Raising a lower bound with T1 and T2 operators, a few at a time: one C–C σ bond and one C–N π bond of cyanogen with its C2–C3 bond stretched to 1.60 Å

Cyanogen (C₂N₂, SMILES N#CC#N, with its heavy atoms numbered from the left), with its C2–C3 bond stretched from 1.38 to 1.60 Å. Bond lengths in Å: C3–N4 1.15. We keep 4 electrons in 4 atom-centred combinations of RHF/6-31G orbitals, and freeze the other 22. They are 1 = sp(C2→C3), 2 = sp(C3→C2), 3 = p(C3), 4 = p(N4).

Let a_p and b_p remove an up and a down electron from orbital p, and E_pq = a_p†a_q + b_p†b_q. Then H = Σ h_pq E_pq + ½ Σ (pq|rs) (E_pq E_rs − δ_qr E_ps) is defined by these rounded integrals, with h_pq = h_qp and (pq|rs) = (qp|rs) = (rs|pq). Any others are set to zero. That can drop small repulsion integrals, apart from their mean field, which we add to h. With that and the rounding, this H is only a model of the active space. Energies are in millihartree.
h11 = −1697, h22 = −2005, h33 = −1764, h44 = −1433, h12 = −401, h34 = −180
(11|11) = 825, (11|22) = 496, (11|33) = 372, (11|44) = 220, (22|22) = 825, (22|33) = 631, (22|44) = 324, (33|33) = 640, (33|44) = 373, (44|44) = 753
(12|12) = 10, (13|13) = 2, (23|23) = 85, (24|24) = 2, (34|34) = 5
(11|12) = −8, (11|34) = −9, (22|12) = −8, (22|34) = −18, (33|12) = −12, (33|34) = −8, (44|12) = −7, (44|34) = −15
(13|23) = 3, (14|23) = 2, (23|24) = −9

E₀ is the lowest energy of this finite-basis H for N↑ = 2 up and N↓ = 2 down electrons. Write u_p = a_p†a_p and d_p = b_p†b_p for the occupations. ⟨H⟩ is linear in the moments, the expectation values of normal-ordered products, which make up the reduced density matrices (RDMs). As H is real, we can take the state to be real, so that a product and its adjoint have the same moment. We also average every state over exchanging up and down, so that ⟨d1⟩ = ⟨u1⟩ and so on. Minimizing ⟨H⟩ over all values of the moments that meet a chosen set of necessary conditions is a semidefinite program, and gives a lower bound (the variational 2-RDM method, or bootstrap).

The N-representability conditions that we impose are:
- Sum rules: ⟨(N↑ − 2)X⟩ = ⟨(N↓ − 2)X⟩ = 0, where X is 1, a_p†a_q or b_p†b_q.
- The square O†O has ⟨O†O⟩ ≥ 0 for every real combination O of the operators in a chosen basis, so that their moment matrix ⟨A†B⟩ is positive semidefinite. It has a block for each way of changing N↑ and N↓, up to exchanging them: a†a (with b†b and 1), a†b, aa, ba, a†a†, a†b†, a and a†. Complete blocks give the P (pair), Q (hole pair) and G (particle–hole) conditions.

For a cubic operator O, the three-body terms cancel in the anticommutator {O†, O} = O†O + OO†, which we take as its square. So ⟨{O†, O}⟩ ≥ 0 is one more condition on the same moments (Erdahl). Cubic operators in the basis get blocks of their own, with entries ⟨{A†, B}⟩. The blocks are a†aa (with b†ba) and b†aa, which if complete give the T2 condition, and aaa and baa, which give T1. As in the T2′ condition, block a†aa can also take linear operators L′ and L″, through ⟨(O + L′)†(O + L′) + (O + L″)(O + L″)†⟩ ≥ 0.

This H is small enough to diagonalize, so we do that first. To make a trial state, we take the main kets of the exact lowest state, and optimize and round their amplitudes. This trial state, which we don't normalize, gives an upper bound. In its kets, pq creates the singlet pair a_p†b_q† + a_q†b_p†, and pp creates a_p†b_p†.
ψ = 200|12 34⟩ + 160|11 34⟩ + 159|22 34⟩ + 139|12 44⟩ + 128|12 33⟩ + 124|22 44⟩ + 114|11 33⟩ + 107|11 44⟩ + 99|22 33⟩ + 14|14 23⟩ − 7|33 44⟩ − 3|11 22⟩
Its energy is U ≈ −5523.756, and its correlation energy, counted from the determinant of its most occupied natural orbitals, is 48. The orbitals hold 1.00, 1.00, 0.97 and 1.03 electrons. By the gap we mean U minus the lower bound, and by a gain or loss a rise or fall of the lower bound. We also use E₀ to judge our progress and decide when to stop.

We start with every linear and quadratic operator in the basis. The bound is then −5525.826.

At each step we look for single operators or small groups that would rule out the current minimizer, and shortlist them, mainly by cheap estimates that use ψ. We try each candidate by solving again, and keep the one that raises the bound most per operator. Those that we show or work through are picked afterwards: the winner, and a sample that favours large gains and violations. Choices are made before rounding, and ties or very near ties are broken arbitrarily. Gains, losses and computed bounds follow from the rounded gaps, so a very small gain or loss shows as zero. Moments, matrix entries, weights and other diagnostics are each rounded from unrounded values, so they can disagree in the last digits, or show as zero when small. Numbers are computed in floating point unless they are called proved. Proved bounds are rounded outwards, and the windows between them come from the printed numbers, as do percentages. By the minimizer we mean the optimal moments, taken near their analytic centre if they aren't unique.

The dual solution is a certificate: it writes ⟨H⟩ as the bound plus nonnegative terms, such as weighted squares. A term's slack is its value in ψ, so the slacks add up to the gap and show where the bound, or ψ, falls short. In a tight certificate, an operator's square can therefore have a large weight only if the operator nearly annihilates ψ. A certificate's split into squares isn't unique, so squares that we quote in different places can come from different splits. If a square averages to −v at the minimizer, forcing it up to zero should raise the bound by about kv²/2, where k is its stiffness. A new operator often gains more than that, since it allows other squares too. One extra solve gives the stiffness of every square: 1/k = gᵀ(∇²Φ)⁻¹g, where g is the gradient of that average with respect to the independent moments, and Φ = −μ Σ log det is the interior-point solver's barrier, summed over the blocks and scalar inequalities, at the central path's point with μ = gap/200.

Step 1. The gap is 2.070. We try 22 candidates, and show 8.
Terms with most slack, taking at most one from each block: the square of a2†a3 + b2†b3 + 0.97 a1†a4 + 0.97 b1†b4 + … with weight 24 has 0.8.
(a) The minimizer has ⟨u1d2⟩ = 0.300 (0.296 in ψ) and ⟨a2†b3†b2a3⟩ = −0.018 (−0.014 in ψ; coefficient 170 in ⟨H⟩, counting every term with this moment). For A = b2†a2a1, B = b3†a4a2 and C = b3†a3a1,
⟨{A†, A}⟩ = ⟨u2⟩ + ⟨u1u2⟩ − ⟨u1d2⟩ − ⟨u2d2⟩ = 0
⟨{A†, B}⟩ = ⟨a1†b3†b2a4⟩ = 0.0098, ⟨{B†, B}⟩ = ⟨u3⟩ + ⟨u2u4⟩ − ⟨u2d3⟩ − ⟨u3d4⟩ = 0.171
⟨{A†, C}⟩ = −⟨a2†b3†b2a3⟩ = 0.0175, ⟨{B†, C}⟩ = ⟨a1†a3†a4a2⟩ = 0.2344, ⟨{C†, C}⟩ = ⟨u3⟩ + ⟨u1u3⟩ − ⟨u1d3⟩ − ⟨u3d3⟩ = 0.322
So O = A + 0.7B − 0.54C has ⟨{O†, O}⟩ = −0.0047, against 0.00048 in ψ.
Adding b2†a2a1, b3†a3a1 and b3†a4a2 would give the enlarged matrix the lowest eigenvalue −0.0029, whose eigenvector's square has stiffness 290000, which suggests a gain of 1.2. They gain 1.147, though none of them helps alone.
(b) The minimizer has ⟨a2†b3†b2a3⟩ = −0.018 (−0.014 in ψ; coefficient 170 in ⟨H⟩) and ⟨u2d3⟩ = 0.2293 (0.2316 in ψ). For A = b2a4a3, B = b3a3a1 and C = b3a4a2,
⟨{A†, A}⟩ = 1 − ⟨u2⟩ − ⟨u3⟩ − ⟨u4⟩ + ⟨u2d3⟩ + ⟨u2d4⟩ + ⟨u3u4⟩ = 0
⟨{A†, B}⟩ = −⟨a1†b3†b2a4⟩ = −0.0098, ⟨{B†, B}⟩ = 1 − ⟨u1⟩ − 2⟨u3⟩ + ⟨u1u3⟩ + ⟨u1d3⟩ + ⟨u3d3⟩ = 0.171
⟨{A†, C}⟩ = ⟨a2†b3†b2a3⟩ = −0.0175, ⟨{B†, C}⟩ = ⟨a1†a3†a4a2⟩ = 0.2344, ⟨{C†, C}⟩ = 1 − ⟨u2⟩ − ⟨u3⟩ − ⟨u4⟩ + ⟨u2u4⟩ + ⟨u2d3⟩ + ⟨u3d4⟩ = 0.322
So O = A − 0.7B + 0.54C has ⟨{O†, O}⟩ = −0.0047, against 0.00048 in ψ.
Adding b3a3a1, b3a4a2 and b2a4a3 would give eigenvalue −0.0029 and stiffness 290000, so we expect 1.2. They gain 1.147, though none of them helps alone.
Gains from other candidates: b1†a3a2, b2†a4a2 and b3†a4a3 → 0.719; b2†a4a2 and b3†a4a3 → 0.497; b4a2a1 and b2a4a1 → 0.397; b4a2a1 and b1a4a2 → 0.421; b4a3a1 and b1a4a3 → 0.373; b3a4a1 and b1a4a3 → 0.352.
We keep b2†a2a1, b3†a3a1 and b3†a4a2. To see why b3†a4a2 and b3†a3a1 go together, note that b3†a4a2|22 44⟩ = b3†a3a1|12 34⟩. These kets have amplitudes 124 and 200 in ψ, so they cancel in b3†a4a2 − 0.62 b3†a3a1. Its square averages to 0.0068 in ψ, against 0.17 for b3†a4a2 alone. The new certificate has b3†a3a1 in the square of b2†a2a1 + 0.6 b3†a4a2 − 0.47 b3†a3a1, with weight 510.

Step 2. The gap is 0.923. We try 24 candidates, and show 8.
Slack in each block or other part of the certificate, leaving out any that rounds to zero: a†a 0.31, a†b 0.20, ba 0.13, a†b† 0.15, b†aa 0.13.
Terms with most slack: the square of u2 + d2 + 0.84 u1 − 2.19 + … with weight 544 has 0.20; the square of a1†b3 + a4†b2 + 0.89 a2†b3 − 0.89 a3†b1 + … with weight 44 has 0.15; the square of b2†a2a1 + 0.6 b3†a4a2 − 0.47 b3†a3a1 with weight 510 has 0.13.
For A = b2a2a1 and B = b4a3a2,
⟨{A†, A}⟩ = 1 − ⟨u1⟩ − 2⟨u2⟩ + ⟨u1u2⟩ + ⟨u1d2⟩ + ⟨u2d2⟩ = 0.00001
⟨{A†, B}⟩ = −⟨a1†b2†b4a3⟩ = −0.0129, ⟨{B†, B}⟩ = 1 − ⟨u2⟩ − ⟨u3⟩ − ⟨u4⟩ + ⟨u2u3⟩ + ⟨u2d4⟩ + ⟨u3d4⟩ = 0.35
So O = A + 0.04B has ⟨{O†, O}⟩ = −0.00046, against 0.00029 in ψ.
Adding b2a2a1 and b4a3a2 would give eigenvalue −0.00047 and stiffness 2600000, so we expect 0.29. They gain 0.219, though neither helps alone.
Other candidates:
add | lowest eigenvector of the enlarged matrix | eigenvalue −v | eigenvector's square in ψ | k | kv²/2 | gain
b3†b2a1, b3†b1a2, b4†b1a1 | 0.8 b3†b2a1 − 0.6 b3†b1a2 + 0.1 b4†b1a1 | −0.00056 | 0.00017 | 2400000 | 0.38 | 0.193
b2†a4a3 | 0.8 b2†a4a3 + 0.4 b3†a4a2 − 0.4 b3†a3a1 + 0.2 b2†a2a1 | −0.0014 | 0.00044 | 240000 | 0.24 | 0.244
b4†a3a1 | 0.7 b2†a2a1 + 0.6 b3†a4a2 − 0.4 b3†a3a1 + 0.03 b4†a3a1 | −0.00015 | 0.00028 | 5100000 | 0.057 | 0.079
b4†a4a1 | 0.8 b3†a3a1 + 0.5 b4†a4a1 − 0.4 b3†a4a2 − 0.2 b2†a2a1 | −0.00084 | 0.000051 | 340000 | 0.12 | 0.076
b1a2a1, b4a3a1 | b1a2a1 − 0.04 b4a3a1 | −0.00052 | 0.00027 | 2100000 | 0.28 | 0.230
b1a2a1, b4a3a1, b4a4a2 | 0.8 b1a2a1 + 0.4 b4a4a2 − 0.4 b4a3a1 | −0.0016 | 0.00052 | 280000 | 0.36 | 0.391
b2a2a1, b3a3a1 | b2a2a1 + 0.04 b3a3a1 | −0.00034 | 0.00021 | 6000000 | 0.35 | 0.194
We keep b2†a4a3, which takes two electrons from p(C3) and p(N4) and puts one into sp(C3→C2).

Step 3. The gap is 0.679. We try 22 candidates.
Slack by part: a†a 0.25, a†b 0.14, ba 0.09, a†b† 0.13, b†aa 0.07.
The off-diagonal moments that lower the minimizer's energy most, relative to ψ, are ⟨a2†b2†b4a3⟩ = 0.009 (0.002 in ψ; coefficient −36 in ⟨H⟩), ⟨a2†b2†b3a3⟩ = −0.0047 (−0.0032 in ψ; coefficient 170 in ⟨H⟩), ⟨d4a3†a4⟩ = 0.2450 (0.2430 in ψ; coefficient −60 in ⟨H⟩) and ⟨a1†b2†b3a3⟩ = −0.008 (−0.002 in ψ; coefficient 12 in ⟨H⟩).
As a check, we then solve for each operator not yet in block b†aa, with these gains: b1†a2a1 → 0.020; b1†a3a1 → 0.000; b1†a4a1 → 0.000; b1†a3a2 → 0.000; b1†a4a2 → 0.000; b1†a4a3 → 0.162; b2†a3a1 → 0.000; b2†a4a1 → 0.000; b2†a3a2 → 0.000; b2†a4a2 → 0.000; b3†a2a1 → 0.000; b3†a4a1 → 0.198; b3†a3a2 → 0.178; b3†a4a3 → 0.000; b4†a2a1 → 0.011; b4†a3a1 → 0.202; b4†a4a1 → 0.082; b4†a3a2 → 0.147; b4†a4a2 → 0.182; b4†a4a3 → 0.000.
And for each not yet in block baa: b1a2a1 → 0.000; b2a2a1 → 0.000; b3a2a1 → 0.000; b4a2a1 → 0.000; b1a3a1 → 0.000; b2a3a1 → 0.000; b3a3a1 → 0.000; b4a3a1 → 0.000; b1a4a1 → 0.000; b2a4a1 → 0.000; b3a4a1 → 0.000; b4a4a1 → 0.000; b1a3a2 → 0.000; b2a3a2 → 0.000; b3a3a2 → 0.000; b4a3a2 → 0.000; b1a4a2 → 0.000; b2a4a2 → 0.000; b3a4a2 → 0.000; b4a4a2 → 0.000; b1a4a3 → 0.000; b2a4a3 → 0.000; b3a4a3 → 0.000; b4a4a3 → 0.011.
The best of these is also the best of our candidates. We keep b4†a3a1, which takes two electrons from sp(C2→C3) and p(C3) and puts one into p(N4). The new certificate has b4†a3a1 in the square of b2†a4a3 + 0.47 b2†a2a1 + 0.32 b3†a4a2 + 0.03 b4†a3a1 + …, with weight 577, and its cross terms with b4†a3a1 supply −18 of the coefficient −36 of ⟨a2†b3†b2a4⟩ in ⟨H⟩.

Step 4. The gap is 0.477. We try 22 candidates, and show 10.
Terms with most slack: the square of u1 + d1 + 0.57 u2 − 2.05 + … with weight 585 has 0.14; the square of b2†a4a3 + 0.16 b3†a4a2 − 0.14 b3†a3a1 + 0.04 b2†a2a1 + … with weight 762 has 0.05; the square of a2†b2† + 0.66 a3†b3† + 0.46 a1†b2† + 0.46 a2†b1† + … with weight 127 has 0.041.
The minimizer has ⟨u3u4⟩ = 0.00043 (0.00066 in ψ). For A = b4a4a3,
⟨{A†, A}⟩ = 1 − ⟨u3⟩ − 2⟨u4⟩ + ⟨u3u4⟩ + ⟨u3d4⟩ + ⟨u4d4⟩ = −0.00008
So O = A has ⟨{O†, O}⟩ = −0.000080, against 0.00016 in ψ.
Adding b4a4a3 would give eigenvalue −0.000082 and stiffness 3800000, so we expect 0.013. It gains 0.013.
Other candidates:
add | eigenvector | −v | in ψ | k | kv²/2 | gain
b1†a3a1, b4†a2a1 | b4†a2a1 + 0.03 b1†a3a1 | −0.00029 | 0.000091 | 1600000 | 0.067 | 0.098
b1†a4a3 | 0.8 b1†a4a3 − 0.5 b2†a4a3 − 0.2 b3†a4a2 + 0.1 b3†a3a1 + … | −0.00038 | 0.000087 | 620000 | 0.045 | 0.091
b1†a4a3, b3†a3a2 | 0.8 b1†a4a3 − 0.5 b2†a4a3 − 0.2 b4†a3a1 − 0.1 b3†a3a2 + … | −0.00058 | 0.000026 | 600000 | 0.10 | 0.183
b1†a4a3, b3†a3a2, b4†a3a2 | 0.7 b1†a4a3 − 0.6 b2†a4a3 + 0.3 b4†a3a2 − 0.2 b4†a3a1 + … | −0.00071 | 0.000053 | 480000 | 0.12 | 0.249
b3†a3a2 | b2†a4a3 − 0.3 b2†a2a1 + 0.1 b4†a3a1 + 0.07 b3†a3a2 + … | −0.000044 | 0.000056 | 11000000 | 0.011 | 0.019
b4†a2a1 | b4†a2a1 | −0.000082 | 0.00016 | 3800000 | 0.013 | 0.013
b4†a4a1 | 0.7 b3†a3a1 + 0.5 b4†a4a1 − 0.3 b2†a2a1 − 0.3 b3†a4a2 + … | −0.00051 | 0.000010 | 520000 | 0.068 | 0.067
b1a3a1, b1a4a2, b4a4a3 | b4a4a3 − 0.1 b1a4a2 + 0.09 b1a3a1 | −0.00044 | 0.000073 | 800000 | 0.077 | 0.147
b2a4a1, b4a4a3 | b4a4a3 − 0.03 b2a4a1 | −0.00029 | 0.000085 | 1700000 | 0.071 | 0.103
We keep b1†a4a3 and b3†a3a2.

Step 5. The gap is 0.294. We try 22 candidates, and show 7.
Terms with most slack: the square of u2 + d2 + 0.7 u3 − 2.11 + … with weight 412 has 0.08; the square of a2†b2† − 0.58 a4†b4† + 0.49 a3†b3† + 0.35 a1†b2† + … with weight 81 has 0.035; the square of b3a2 + b2a3 − 0.88 b3a1 − 0.88 b1a3 + … with weight 19 has 0.031.
The minimizer has ⟨u2d4⟩ = 0.2705 (0.2690 in ψ). For A = b4†a2a1 and B = b2†a4a1,
⟨{A†, A}⟩ = ⟨u4⟩ + ⟨u1u2⟩ − ⟨u1d4⟩ − ⟨u2d4⟩ = 0.000002
⟨{A†, B}⟩ = −⟨a2†b2†b4a4⟩ = 0.0032, ⟨{B†, B}⟩ = ⟨u2⟩ + ⟨u1u4⟩ − ⟨u1d2⟩ − ⟨u2d4⟩ = 0.19
So O = A − 0.02B has ⟨{O†, O}⟩ = −0.000050, against 0.00012 in ψ.
Adding b2†a4a1 and b4†a2a1 would give eigenvalue −0.000051 and stiffness 2900000, so we expect 0.004. They gain 0.004, though neither helps alone.
Other candidates:
add | eigenvector | −v | in ψ | k | kv²/2 | gain
b1†a2a1 | 0.6 b1†a4a3 + 0.5 b2†a4a3 + 0.4 b1†a2a1 + 0.4 b2†a2a1 + … | −0.000026 | 0.000011 | 5700000 | 0.002 | 0.007
b1†a4a2, b2†a4a1, b4†a2a1 | 0.9 b4†a2a1 + 0.4 b2†a4a1 + 0.3 b1†a4a2 | −0.00031 | 0.000029 | 2100000 | 0.10 | 0.057
b3†a4a1 | 0.6 b1†a4a3 + 0.6 b4†a3a1 + 0.5 b3†a4a1 + 0.3 b2†a2a1 + … | −0.00038 | 0.000014 | 660000 | 0.048 | 0.037
b4†a3a2 | 0.6 b2†a4a3 − 0.6 b3†a4a2 − 0.5 b4†a3a2 + 0.1 b2†a2a1 + … | −0.00037 | 0.000024 | 850000 | 0.058 | 0.066
b4†a4a2 | 0.7 b4†a4a2 + 0.5 b3†a3a2 − 0.3 b2†a2a1 − 0.2 b1†a4a3 + … | −0.00022 | 0.000005 | 850000 | 0.021 | 0.035
b1a3a1, b2a3a2, b4a4a3 | 0.9 b4a4a3 + 0.4 b2a3a2 − 0.3 b1a3a1 | −0.00031 | 0.000029 | 2100000 | 0.10 | 0.057
We keep b4†a3a2, which takes two electrons from sp(C3→C2) and p(C3) and puts one into p(N4). Note that b4†a3a2|12 33⟩ = −b3†a4a2|12 44⟩. These kets have amplitudes 128 and 139 in ψ, so they cancel in b4†a3a2 + 0.92 b3†a4a2. Its square averages to 0.0018 in ψ, against 0.15 for b4†a3a2 alone. The new certificate has b4†a3a2 in the square of b2†a4a3 − 0.6 b3†a4a2 + 0.45 b1†a4a3 − 0.45 b4†a3a2 + …, with weight 206.

Step 6. The gap is 0.228. We try 22 candidates, and show 8.
The minimizer has ⟨a1†b1†b4a4⟩ = −0.0041 (−0.0031 in ψ; coefficient 0 in ⟨H⟩). For A = b1†a4a3, B = b3†a4a1, C = b4†a3a1 and D = b3†a3a1,
⟨{A†, A}⟩ = ⟨u1⟩ − ⟨u1d3⟩ − ⟨u1d4⟩ + ⟨u3u4⟩ = 0.00021
⟨{A†, B}⟩ = −⟨a1†b1†b3a3⟩ = 0.00321, ⟨{B†, B}⟩ = ⟨u3⟩ + ⟨u1u4⟩ − ⟨u1d3⟩ − ⟨u3d4⟩ = 0.1517
⟨{A†, C}⟩ = ⟨a1†b1†b4a4⟩ = −0.00410, ⟨{B†, C}⟩ = −⟨a3†b3†b4a4⟩ = −0.16108, ⟨{C†, C}⟩ = ⟨u4⟩ + ⟨u1u3⟩ − ⟨u1d4⟩ − ⟨u3d4⟩ = 0.1735
⟨{A†, D}⟩ = ⟨a1†b1†b4a3⟩ = 0.0019, ⟨{B†, D}⟩ = ⟨u1a3†a4⟩ − ⟨d3a3†a4⟩ = 0.0095, ⟨{C†, D}⟩ = ⟨a3†a4⟩ − ⟨d1a3†a4⟩ − ⟨d3a3†a4⟩ = 0.0097, ⟨{D†, D}⟩ = ⟨u3⟩ + ⟨u1u3⟩ − ⟨u1d3⟩ − ⟨u3d3⟩ = 0.32
So O = A + 0.5B + 0.5C − 0.03D has ⟨{O†, O}⟩ = −0.00032, against 0.000065 in ψ.
Adding b3†a4a1 would give eigenvalue −0.00036 and stiffness 800000, so we expect 0.052. It gains 0.037.
Other candidates:
add | eigenvector | −v | in ψ | k | kv²/2 | gain
b4†a2a1 | b4†a2a1 | −0.000046 | 0.00016 | 3900000 | 0.004 | 0.005
b4†a4a1 | 0.7 b3†a3a1 + 0.5 b4†a4a1 − 0.3 b2†a2a1 − 0.3 b3†a4a2 + … | −0.00027 | 0.000004 | 510000 | 0.019 | 0.030
b4†a4a2 | 0.7 b4†a4a2 + 0.4 b3†a3a2 + 0.4 b1†a4a3 − 0.3 b2†a2a1 + … | −0.00023 | 0.000009 | 410000 | 0.011 | 0.024
b3a2a1, b2a3a1, b2a4a2 | b3a2a1 + 0.1 b2a3a1 − 0.1 b2a4a2 | −0.00023 | 0.000008 | 2700000 | 0.071 | 0.089
b4a2a1, b4a4a3 | b4a4a3 − 0.3 b4a2a1 | −0.00018 | 0.000022 | 4500000 | 0.073 | 0.071
b2a4a1, b4a4a3 | b4a4a3 − 0.022 b2a4a1 | −0.00019 | 0.000069 | 2900000 | 0.052 | 0.060
b1a4a2, b4a4a3 | b4a4a3 − 0.023 b1a4a2 | −0.00019 | 0.000074 | 2700000 | 0.049 | 0.057
We keep b3†a4a1, which takes two electrons from sp(C2→C3) and p(N4) and puts one into p(C3). Note that (b3†a4a1)†|12 33⟩ = −(b4†a3a1)†|12 44⟩. These kets have amplitudes 128 and 139 in ψ, so they cancel in the adjoint of b3†a4a1 + 0.92 b4†a3a1. Its square averages to 0.0018 in ψ, against 0.15 for b3†a4a1 alone. The new certificate has b3†a4a1 in the square of b4†a3a1 − 0.89 b2†a4a3 + 0.77 b3†a4a1 − 0.1 b3†a3a1 + …, with weight 134, and its cross terms with b3†a4a1 supply −21 of the coefficient −36 of ⟨u1a3†a4⟩ in ⟨H⟩.

Step 7. The gap is 0.191. We try 22 candidates, and show 6.
Slack by part: a†a 0.105, a†b 0.018, ba 0.056, a†b† 0.004, b†aa 0.008.
For A = b3†a3a1, B = b4†a4a1 and C = b3†a4a2,
⟨{A†, A}⟩ = ⟨u3⟩ + ⟨u1u3⟩ − ⟨u1d3⟩ − ⟨u3d3⟩ = 0.32149
⟨{A†, B}⟩ = −⟨a3†b4†b3a4⟩ = −0.33646, ⟨{B†, B}⟩ = ⟨u4⟩ + ⟨u1u4⟩ − ⟨u1d4⟩ − ⟨u4d4⟩ = 0.35232
⟨{A†, C}⟩ = ⟨a1†a3†a4a2⟩ = 0.23363, ⟨{B†, C}⟩ = −⟨a1†b3†b4a2⟩ = −0.24299, ⟨{C†, C}⟩ = ⟨u3⟩ + ⟨u2u4⟩ − ⟨u2d3⟩ − ⟨u3d4⟩ = 0.1731
So O = A + 0.75B − 0.3C has ⟨{O†, O}⟩ = −0.00027, against 0.000025 in ψ.
Adding b4†a4a1 would give eigenvalue −0.00028 and stiffness 410000, so we expect 0.016. It gains 0.028.
Other candidates:
add | eigenvector | −v | in ψ | k | kv²/2 | gain
b1†a4a1, b2†a3a1, b2†a4a2 | 0.8 b2†a4a2 + 0.6 b1†a4a1 − 0.09 b2†a3a1 | −0.00028 | 0.000004 | 980000 | 0.038 | 0.079
b2†a3a1, b2†a4a2, b3†a4a3 | b3†a4a3 − 0.2 b2†a4a2 + 0.1 b2†a3a1 | −0.00026 | 0.000006 | 2300000 | 0.078 | 0.087
b4a2a1, b4a4a3 | b4a4a3 − 0.3 b4a2a1 | −0.00019 | 0.000023 | 3800000 | 0.069 | 0.057
b1a3a1, b4a4a3 | b4a4a3 − 0.018 b1a3a1 | −0.00012 | 0.00011 | 3200000 | 0.023 | 0.023
b2a3a1, b1a3a2 | 0.7 b2a3a1 − 0.7 b1a3a2 | −0.000091 | 0.00017 | 880000 | 0.004 | 0.003
We keep b2†a3a1, b2†a4a2 and b3†a4a3.

With 12 operators added, the bound is −5523.860 and the gap is 0.104. We stop here, because little is left to gain in this way.

To judge what completing one block would gain, we can add up kv²/2 over the negative eigenvectors that it would have at the last minimizer:
block | lowest eigenvalue | Σ kv²/2 | gain
a†aa | −0.00048 | 0.14 | 0.099
b†aa | −0.00023 | 0.029 | 0.057
aaa | 0 | 0 | 0.000
baa | −0.00023 | 0.029 | 0.057
Completing every cubic block would leave a gap of 0.005.

To see which of the first 6 choices still matter, we take each out of the final basis in turn:
operators | gain when added | loss if removed now
b2†a2a1, b3†a3a1, b3†a4a2 | 1.147 | 0.302
b2†a4a3 | 0.244 | 0.128
b4†a3a1 | 0.202 | 0.027
b1†a4a3, b3†a3a2 | 0.183 | 0.289
b4†a3a2 | 0.066 | 0.072
b3†a4a1 | 0.037 | 0.035

A cheaper search takes the candidate with the highest score per operator at each step, without trying the others. Let −v be the lowest eigenvalue that the candidate's block would have at the minimizer, and s the average in ψ of that eigenvector's square. From the same start, each score picks up to 12 operators, and stops sooner if it finds no candidate that fits. These are its picks, and the gap after each:
By the violation v: b2†a2a1, b3†a3a1 and b3†a4a2 → 0.923; b2†a4a3 → 0.679; b1†a4a3 → 0.517; b4†a4a1 → 0.471; b3†a3a2 → 0.320; b4†a3a2 → 0.270; b4†a3a1 → 0.198; b3†a4a1 → 0.163; b2a4a1 and b4a4a3 → 0.130.
By the relative violation v/(v + s): b1†a4a1 and b3†a4a3 → 1.647; b1†a3a2 → 1.509; b2†a4a2 → 1.112; b2†a3a1 → 0.446; b3†a2a1 → 0.264; b4†a2a1 → 0.210; b4†a4a3 → 0.163; b2†a3a2 → 0.130; b2†a4a1 → 0.122; b1†a4a2 → 0.113; b1†a3a1 → 0.111.
By their product v²/(v + s): b2†a2a1, b3†a3a1 and b3†a4a2 → 0.923; b2†a4a3 → 0.679; b4†a4a1 → 0.597; b1†a4a3 → 0.471; b4†a3a2 → 0.362; b3†a3a2 → 0.270; b4†a3a1 → 0.198; b3†a4a1 → 0.163; b4a2a1 and b4a4a3 → 0.116.
The search above left 0.104 after 12 operators.

The sum-of-squares certificate for the conditions that we chose, rounded to rational numbers and verified in exact arithmetic, proves E₀ ≥ −5523.860. These are some of its main squares:
weight | operator | slack
234 | d2 − 0.81 b2†b1 + 0.81 b1†b2 − 0.74 d1 + … | 0.021
193 | u2 + 0.87 a1†a2 − 0.87 a2†a1 − 0.71 u1 + … | 0.014
894 | b1†a4a3 + 0.31 b2†a2a1 − 0.15 b2†a4a3 − 0.09 b3†a4a2 + … | 0.001
639 | b3†a4a3 − 0.16 b2†a4a2 + 0.13 b2†a3a1 | 0.004
561 | b2†a4a3 + 0.16 b4†a3a1 − 0.14 b4†a3a2 − 0.1 b3†a3a1 + … | 0.001
301 | b3†a4a2 + 0.66 b4†a3a2 − 0.3 b3†a3a1 + 0.13 b4†a3a1 + … | 0.001
The operator u2 − a2†a1 takes an electron from the antibonding combination of sp(C3→C2) and sp(C2→C3), φ2 − φ1 (where φ_p is orbital p), which holds only 0.010 up electrons. So its square averages to only 0.019 in ψ, against 0.50 for u2 alone.

With the trial state, we have proved −5523.860 ≤ E₀ ≤ −5523.755, a window of 0.105, or 0.22% of ψ's correlation energy. Our earlier diagonalization gave E₀ ≈ −5523.758, so the lower bound is off by 0.102 and the upper by 0.003.